Density-matrix bounds for borylallene (H₂BCHCCH₂) as it twists about B–C3, (6e, 7o)

The model geometry is Cs, with these bond lengths in Å: C1–C2 1.29; C2–C3 1.31; B–C3 1.54; C1–H1, C1–H2 1.08; C3–H3 1.08; B–H4 1.17; B–H5 1.17. Angles: C1–C2–C3 180°, C2–C3–B 121°, H3–C3–B 120°, H4–B–C3 120°, H5–B–C3 120°, H1–C1–C2 122°. Dihedrals: H1–C1–C3–B −89°, C2–C3–B–H4 180°, H5–B–C3–C2 0°, H3–C3–B–H4 0°. From there the two halves turn rigidly about B–C3, until the dihedral C2–C3–B–H4 is θ = 180°, 160°, 140°, 125°, 110°, 100° and 90°. At each point H is the Coulomb Hamiltonian of 6 electrons in the 7 natural orbitals of a singlet CASSCF/6-31G solution, with 11 inner orbitals kept full. This finite model is defined by its integrals in double precision, and its lower bounds say nothing about the continuum.

Orbitals at 180° (main atomic weights):
1: σ(B–C3); C3 2p 44%, B 2p 31%
2: π(C1–C2); C1 2p 54%, C2 2p 44%
3: π(C2–C3); C3 2p 52%, C2 2p 39%
4: π*(C1–C2); C2 2p 51%, C1 2p 46%
5: π*(C2–C3); C2 2p 56%, C3 2p 36%
6: σ*(B–C3); B 2p 31%, C3 2p 24%, B 2s 24%
7: π*(B–C3); B 2p 60%, C3 2p 8%, non-valence 30%

E(θ) is H's lowest singlet eigenvalue, in millihartree (mEh) from −141.072 hartree. The correlation energy will mean its depth below the restricted Hartree–Fock solution of H that is reached from Φ, the closed-shell determinant of these orbitals with most weight in that state. How do the lower bounds hold up along this path, and do MP2 or coupled cluster fall below them?

Energy bounds are rounded outwards (lower ones down, upper ones up), and MP2, CCSD and CCSD(T) energies towards E. The bounds' gaps, and the percentages that follow, come from the printed numbers.

⟨H⟩ is linear in the one- and two-electron density matrices (the moments), so its minimum under conditions that every state obeys is a lower bound, here certified in interval arithmetic. The minimizing moments are called the optimum. With annihilators a, occupations n = a†a and their total N, ⟨B†B⟩ ≥ 0 for any linear combination B of monomials aa (D), a†a† (Q) or a†a (G). For aaa (T1) or a†aa (T2), the three-electron terms cancel in ⟨B†B + BB†⟩ ≥ 0. The moments are spin-invariant, and obey the sum rules ⟨X(N − 6)⟩ = ⟨XS_z⟩ = 0 for X = 1 or a†a.

Full CI gives the trial state Ψ, which is numerically exact, so the gaps below are the lower bounds' own slack.
θ | natural occupations | weight of Φ | correlation energy | E ≤
180° | 1.98 1.92 1.92 0.08 0.07 0.02 0.01 | 0.92 | 79.0 | −78.957
160° | 1.98 1.92 1.92 0.08 0.07 0.02 0.01 | 0.92 | 78.9 | −77.221
140° | 1.98 1.92 1.92 0.08 0.07 0.02 0.01 | 0.92 | 78.8 | −72.699
125° | 1.98 1.92 1.92 0.08 0.07 0.02 0.01 | 0.92 | 78.6 | −68.599
110° | 1.98 1.93 1.92 0.08 0.07 0.01 0.00 | 0.92 | 78.4 | −65.113
100° | 1.98 1.93 1.92 0.08 0.08 0.01 0.00 | 0.92 | 78.3 | −63.661
90° | 1.98 1.93 1.92 0.08 0.08 0.01 0.00 | 0.92 | 78.3 | −63.154

Lower bounds, with each gap as a share of the correlation energy:
θ | DQ | DQG | DQG+T1 | DQG+T1+T2
180° | −321 (306%) | −86.59 (9.7%) | −81.07 (2.7%) | −79.156 (0.25%)
160° | −311 (296%) | −84.75 (9.5%) | −79.30 (2.6%) | −77.418 (0.25%)
140° | −283 (267%) | −79.90 (9.1%) | −74.659 (2.5%) | −72.888 (0.24%)
125° | −265.3 (250%) | −75.47 (8.7%) | −70.431 (2.3%) | −68.778 (0.23%)
110° | −253.6 (240%) | −71.68 (8.4%) | −66.812 (2.2%) | −65.278 (0.21%)
100° | −248.9 (237%) | −70.11 (8.2%) | −65.298 (2.1%) | −63.819 (0.20%)
90° | −247.3 (235%) | −69.57 (8.2%) | −64.769 (2.1%) | −63.309 (0.20%)
mean seconds | 0.2 | 0.4 | 0.8 | 6.0

Next is the DQG optimum, uncertified. An eigenvalue is the least value of a condition's mean square over B with coefficients of norm 1 (– if above −10⁻⁵).
θ | DQG gap | largest difference from Ψ's occupations | T1 eigenvalue | T2 eigenvalue | gap closed by T1
180° | 7.633 | 0.0078 | −0.0091 | −0.016 | 72%
160° | 7.529 | 0.0070 | −0.0089 | −0.015 | 72%
140° | 7.201 | 0.0061 | −0.0084 | −0.014 | 73%
125° | 6.871 | 0.0057 | −0.0080 | −0.013 | 73%
110° | 6.567 | 0.0055 | −0.0078 | −0.012 | 74%
100° | 6.449 | 0.0054 | −0.0078 | −0.012 | 75%
90° | 6.416 | 0.0058 | −0.0078 | −0.012 | 75%

At 180°, where the DQG gap is largest in mEh, Ψ has the leading weights |2220000⟩ 0.917, |2022000⟩ 0.035, |2200200⟩ 0.030 (digits are occupations of that point's natural orbitals, in order). The DQG optimum violates T1, for example on orbitals 2 [π(C1–C2)], 3 [π(C2–C3)], 4 [π*(C1–C2)] and 5 [π*(C2–C3)]. Take B₁ = a₄↓a₄↑a₃↑ and B₂ = a₅↓a₄↑a₂↑ (braces are anticommutators).
rounded mean of | Ψ | DQG
{B₁†, B₁} = n₃↑n₄↑n₄↓ + (1−n₃↑)(1−n₄↑)(1−n₄↓) = 1 − n₃↑ − n₄↑ − n₄↓ + n₃↑n₄↑ + n₃↑n₄↓ + n₄↑n₄↓ | 0.0694 | 0.0626
{B₂†, B₂} = n₂↑n₄↑n₅↓ + (1−n₂↑)(1−n₄↑)(1−n₅↓) | 0.0016 | −0.0012
{B₁†, B₂} = [n₄↑ + (1−n₄↑)]a†₃↑a†₄↓a₅↓a₂↑ = a†₃↑a†₄↓a₅↓a₂↑ | −0.0077 | −0.0138
The last column's −0.0012 for B₂ is already impossible, and the cross term makes it worse. For B = B₁ + 3B₂, ⟨B†B + BB†⟩ = 0.0626 − 9×0.0012 − 6×0.0138 = −0.0310, against 0.0376 in Ψ. Alone, this 2×2 block gives E ≥ −86.21, closing 5.0% of the gap.

That optimum also violates T2, for example on orbitals 1 [σ(B–C3)], 2 [π(C1–C2)] and 4 [π*(C1–C2)]. Take B₁ = a†₁↓a₄↓a₄↑ and B₂ = a†₁↓a₂↓a₂↑.
rounded mean of | Ψ | DQG
{B₁†, B₁} = (1−n₁↓)n₄↑n₄↓ + n₁↓(1−n₄↑)(1−n₄↓) = n₁↓ − n₁↓n₄↑ − n₁↓n₄↓ + n₄↑n₄↓ | 0.951 | 0.961
{B₂†, B₂} = (1−n₁↓)n₂↑n₂↓ + n₁↓(1−n₂↑)(1−n₂↓) | 0.045 | 0.034
{B₁†, B₂} = [(1−n₁↓) + n₁↓]a†₄↑a†₄↓a₂↓a₂↑ = a†₄↑a†₄↓a₂↓a₂↑ | −0.186 | −0.191
In the last column the cross term's size exceeds the Cauchy–Schwarz limit √(0.961×0.034) = 0.181. For B = B₁ + 5B₂, ⟨B†B + BB†⟩ = 0.961 + 25×0.034 − 10×0.191 = −0.099, against 0.216 in Ψ. Alone, this 2×2 block gives E ≥ −86.48, closing 1.4% of the gap.

At 90°, Ψ has the leading weights |2220000⟩ 0.917, |2202000⟩ 0.034, |2020200⟩ 0.034. The DQG optimum violates T2, for example on orbitals 2 [π(C1–C2)], 3 [π(C2–C3)], 4 [π*(C2–C3)] and 5 [π*(C1–C2)]. Take B₁ = a†₄↓a₅↓a₅↑ and B₂ = a†₃↑a₅↑a₂↑.
rounded mean of | Ψ | DQG
{B₁†, B₁} = (1−n₄↓)n₅↑n₅↓ + n₄↓(1−n₅↑)(1−n₅↓) = n₄↓ − n₄↓n₅↑ − n₄↓n₅↓ + n₅↑n₅↓ | 0.0694 | 0.0630
{B₂†, B₂} = n₂↑(1−n₃↑)n₅↑ + (1−n₂↑)n₃↑(1−n₅↑) | 0.0014 | −0.0012
{B₁†, B₂} = −[n₅↑ + (1−n₅↑)]a†₃↑a†₅↓a₄↓a₂↑ = −a†₃↑a†₅↓a₄↓a₂↑ | 0.0079 | 0.0137
The last column's −0.0012 for B₂ is already impossible, and the cross term makes it worse. For B = B₁ − 3B₂, ⟨B†B + BB†⟩ = 0.0630 − 9×0.0012 − 6×0.0137 = −0.0300, against 0.0346 in Ψ. Alone, this 2×2 block, the better of two tried, gives E ≥ −68.92, closing 10% of the gap.

MP2, CCSD (iterated from the CISD amplitudes) and CCSD(T) are floating-point values for the same H, on the restricted Hartree–Fock solution that Φ relaxes to.
θ | HOMO–LUMO gap (hartree) | MP2 | CCSD | CCSD(T)
180° | 0.57 | −52.1 | −77.93 | −78.67
160° | 0.57 | −50.3 | −76.24 | −76.95
140° | 0.59 | −45.4 | −71.84 | −72.46
125° | 0.61 | −41.1 | −67.86 | −68.39
110° | 0.63 | −37.4 | −64.48 | −64.934
100° | 0.64 | −35.9 | −63.06 | −63.496
90° | 0.64 | −35.4 | −62.57 | −62.994
All the values shown lie above the upper bounds, and so above E.

One point's lower bound and another's upper bound enclose E(90°) − E(180°), which the trial energies put at 15.803.
conditions | at least | at most | width over that
DQG | −69.57 − (−78.957) = 9.387 | −63.154 − (−86.59) = 23.436 | 89%
DQG+T1 | −64.769 − (−78.957) = 14.188 | −63.154 − (−81.07) = 17.916 | 24%
DQG+T1+T2 | −63.309 − (−78.957) = 15.648 | −63.154 − (−79.156) = 16.002 | 2.2%
DQG+T1+T2 proves that 180° is the lowest of these points in this orbital space, whereas DQG+T1 cannot rule out 160°.